Magnetization steps of spins 1/2 on a polyhedron of 16 triangles and 4 quadrilaterals

All 14 sites have spin s = 1/2. H = Σ J Sᵢ·Sⱼ over 32 bonds:
J = 1 on the path 1–2–…–14, 1–4, 1–6, 1–7, 2–7, 2–8, 3–8, 3–14, 4–12, 5–10, 5–11, 6–10, 7–9, 7–10, 8–13, 8–14, 9–13, 10–13, 11–13, 12–14
Bound the lowest energy E(S) of each total spin. With M the total Sᶻ, which M are provably the ground state's in H − hM?

Bounds on E(S) are rounded outwards (lower ones down, upper ones up), and the largest ε is rounded up. Gaps, steps and percentages come from the printed numbers.

The polarized state has E(7) = 32×0.25 = 8. A magnon Σ uᵢS⁻ᵢ lowers this by ε if εuᵢ = Σⱼ J sⱼ(uᵢ − uⱼ). Here Σⱼ J sⱼ is 2 on {1…6,9,11,12,14} and 3 on {7,8,10,13}, which leads to ε(ε − 2)²(ε − 7/2)(ε² − (9/2)ε + 4)(ε² − 6ε + 31/4)(ε³ − 7ε² + (59/4)ε − 17/2)² = 0. The largest ε is the top root of ε² − 6ε + 31/4, just under 4.1181. Magnons are bosons whose hard cores and SᶻSᶻ repulsion (J > 0) only raise the energy, so E(7 − k) ≥ 8 − 4.1181k, and ε is the saturation field.

For S = 4, split H − (7/2)M into solvable pieces and their symmetry images, whose minima add up to a lower bound. S(A) sums the spins on the sites A, and a ⊗ b → c gives the sizes of two spins and of their sum. M′ is a piece's own M:
  (1/2) S₁·S₄ − (1/2)M′ is least at 1/2 ⊗ 1/2 → 0: (1/2)×(−3/4) − (1/2)×0 = −3/8; likewise S₃·S₄, S₄·S₅ and S₄·S₁₂
  (1/2) S₁·S(2,6) − (3/4)M′ is least at 1/2 ⊗ 1 → 1/2: (1/2)×(−1) − (3/4)×(1/2) = −7/8; likewise S₃·S(2,14), S₅·S(6,11) and S₁₂·S(11,14)
  (1/4) S₄·S(1,3) − (3/8)M′ is least at 1/2 ⊗ 1 → 1/2: (1/4)×(−1) − (3/8)×(1/2) = −7/16; likewise S₄·S(1,5), S₄·S(3,12) and S₄·S(5,12)
  (1/12) S₇·S(2,6,9) − (1/6)M′ is least at 1/2 ⊗ 3/2 → 1: (1/12)×(−5/4) − (1/6)×1 = −13/48; likewise S₈·S(2,9,14), S₁₀·S(6,9,11) and S₁₃·S(9,11,14)
  (1/4) S(1,2,7)² − (3/4)M′ is least at spin 1/2: (1/4)×(3/4) − (3/4)×(1/2) = −3/16 [8 images]
  (5/24) S(2,7,8)² − (1/6)M′ is least at spin 1/2: (5/24)×(3/4) − (1/6)×(1/2) = 7/96; likewise S(6,7,10)², S(8,13,14)² and S(10,11,13)²
  (11/48) S(7,8,9)² − (11/16)M′ is least at spin 1/2: (11/48)×(3/4) − (11/16)×(1/2) = −11/64; likewise S(7,9,10)², S(8,9,13)² and S(9,10,13)²
  (1/8) S(7,13)·S(8,10) − (1/8)M′ is least at 1 ⊗ 1 → 0: (1/8)×(−2) − (1/8)×0 = −1/4
Bonds in several pieces get their full J: 2×1/2 = 1 on 1–2, 1–7; 1/2 + 2×1/4 = 1 on 1–4; 1/2 + 5/12 + 1/12 = 1 on 2–7; 11/24 + 5/12 + 1/8 = 1 on 7–8; 2×11/24 + 1/12 = 1 on 7–9 (and bonds equivalent by symmetry). The pieces' fields total 3×3/4 + 1/2 + 2×3/8 = 7/2 on 1, 3, 5, 12; 4×3/4 + 3×1/6 = 7/2 on 2, 6, 11, 14; 4×1/2 + 4×3/8 = 7/2 on 4; 2×3/4 + 2×11/16 + 3×1/6 + 1/8 = 7/2 on 7, 8, 10, 13; 4×11/16 + 4×1/6 = 41/12 on 9. The field missing on single spins costs at most (1/12)×(1/2) = 1/24. Subtract the squares' s(s+1) terms, 135/16. The sum is −4×3/8 − 4×7/8 − 4×7/16 − 4×13/48 − 8×3/16 + 4×7/96 − 4×11/64 − 1/4 − 1/24 − 135/16 = −443/24, so at M = S, E(S) ≥ −443/24 + (7/2)S.

A moment bound minimizes ⟨H⟩ requiring only ⟨O†O⟩ ≥ 0 for spin polynomials O of a given degree, and that S² acts as S(S+1) in the moments used. From degree 2 it also uses two facts about a sector's lowest state: ⟨[H, Sᵢ·Sⱼ×Sₖ]⟩ = 0, and ⟨[O, [H, O]]⟩ ≥ 0 for O = Σ c Sᵢ·Sⱼ. At S = 4 the sizes are 20 (<0.1 s) and 449 (0.6 s) moments. Certified bounds on E(S), with the pieces retuned for each S:
S | multiplets | magnons ≥ | pieces ≥ | degree 1 ≥ | degree 2 ≥ | trial ≤
6 | 13 | 3.881 | 3.500 | −3.876 | 3.881 | 3.882
5 | 77 | −0.237 | −0.747 | −6.860 | 0.408 | 0.585
4 | 273 | −4.355 | −4.459 | −9.306 | −2.529 | −2.364
3 | 637 | −8.473 | −7.625 | −11.226 | −4.744 | −4.478
2 | 1001 | −12.591 | −9.250 | −12.631 | −6.381 | −6.068
1 | 1001 | −16.709 | −9.250 | −13.540 | −7.423 | −7.081
0 | 429 | −20.827 | −9.250 | −13.903 | −7.861 | −7.705

Relative to the spectrum's width, about 8 + 7.705 = 15.705, the worst gaps to the trial energies are 84% for magnons (at S = 0), 20% for pieces (at S = 2), 49% for degree 1 (at S = 6) and 2.2% for degree 2 (at S = 1).

M = S is lowest wherever its trial energy − hS is below the lower bound − hS′ of every other spin S′. That proves these steps below saturation:
  M = 0 between h = 0 and −7.423 + 7.705 = 0.282
  M = 3 between h = −4.478 + 6.381 = 1.903 and −2.529 + 4.478 = 1.949
  M = 4 between h = −2.364 + 4.744 = 2.38 and 0.408 + 2.364 = 2.772
  M = 5 between h = 0.585 + 2.529 = 3.114 and 3.881 − 0.585 = 3.296
  M = 6 between h = 3.882 − 0.408 = 3.474 and 8 − 3.882 = 4.118
The widest of these, at 6/7 of the full M, spans 16% of the saturation field. The table leaves M = 1 and 2 undecided.